A Delsarte–Yudin test of the tensor product of simplices with 3, 4 and 4 vertices as a ground state of 1/r⁶ on S¹⁷

N = 48 classical particles lie on the unit sphere in ℝ¹⁸, and r is the chord between two. The energy E sums 1/r⁶ over all 1128 pairs, and E₀ is its minimum. The candidate is the tensor products of unit vectors to the vertices of regular simplices of 3, 4 and 4 points.

Bounds are rounded outwards (lower ones down, upper ones up). Unlike other decimals, differences from a bound (also as percentages) use its printed value.

Inner products multiply. Changing a factor contributes −1/2, −1/3 and −1/3 respectively, in 2, 3 and 3 ways.

With t = x·y = 1 − r²/2, a pair has f(t) = 1/(2 − 2t)³. The zonal polynomials of S¹⁷ are P₁ = t, P₂ = (18t² − 1)/17, P₃ = (20t³ − 3t)/17, P₄ = (440t⁴ − 120t² + 3)/323, … Decimals are calculated from unrounded values, and then rounded.
t | partners n | f | P₂ | P₃ | P₄
−1/2 | 2 | 1/27 | 7/34 | −1/17 | 1/646
−1/3 | 6 | 27/512 | 1/17 | 7/459 | −397/26163
−1/18 | 18 | 729/6859 | −1/18 | 7/729 | 107/13122
1/9 | 9 | 729/4096 | −7/153 | −223/12393 | 10403/2119203
1/6 | 12 | 27/125 | −1/34 | −11/459 | 1/52326
So E/N = ½ Σ n f = 3.2487. The candidate's structure factors S_k = 1 + Σ n P_k are S₁ = 0, S₂ = 0, S₃ = 320/459, S₄ = 28864/26163, so it's a 2-design. Any configuration's S_k are sums of squares, and for h = Σ c_k P_k,
2E/N = 48c₀ − h(1) + Σ n (f − h) + Σ_(k≥1) c_k S_k.
A bound needs h ≤ f and c₁, c₂, … ≥ 0.

In an ideal 3-design, the 47 partners would have Σt = −1, Σt² = 5/3, Σt³ = −1. Gauss quadrature puts them at the roots of 87t² + 51t − 2, that is at −0.6231, 0.0369, with weights 4.14, 42.86. Let h touch f nearby. The divided differences of f at −2/3, −2/3, 0, 0 are
order 0: 27/1000, 27/1000, 1/8, 1/8
order 1: 243/5000, 147/1000, 3/8
order 2: 369/2500, 171/500
order 3: 729/2500
Newton's products expand as
t + 2/3 = 2/3 + P₁
(t + 2/3)² = 1/2 + (4/3) P₁ + (17/18) P₂
(t + 2/3)²t = 2/27 + (107/180) P₁ + (34/27) P₂ + (17/20) P₃
So h = 387/2500 + (20937/50000) P₁ + (2533/5000) P₂ + (12393/50000) P₃. The slack f − h = (9/5000)(t + 2/3)²t²(267 − 404t + 162t²)/(1 − t)³ is nonnegative on [−1, 1). Hence E₀/N ≥ (48c₀ − h(1))/2 = (48 × 387/2500 − 166/125)/2, and
3.051 ≤ E₀/N ≤ 3.249.

These bounds differ by 0.198, which is 15% of the 1.35 saved over random positions. Of the slack, 1.0% comes from t = −1/2, 6.0% from t = −1/3, 2.3% from t = −1/18, 9.8% from t = 1/9, 37.2% from t = 1/6 and 43.7% from S₃. The candidate is not a ground state: numerical descent reaches a verified E/N ≤ 3.129, which is below the candidate's E/N by 0.120, or 61% of the gap. So 3.051 ≤ E₀/N ≤ 3.129.

Lower degrees give 2.75 (degree 1, contacts at −0.021) and 2.97 (degree 2, contacts at −1, 0.014).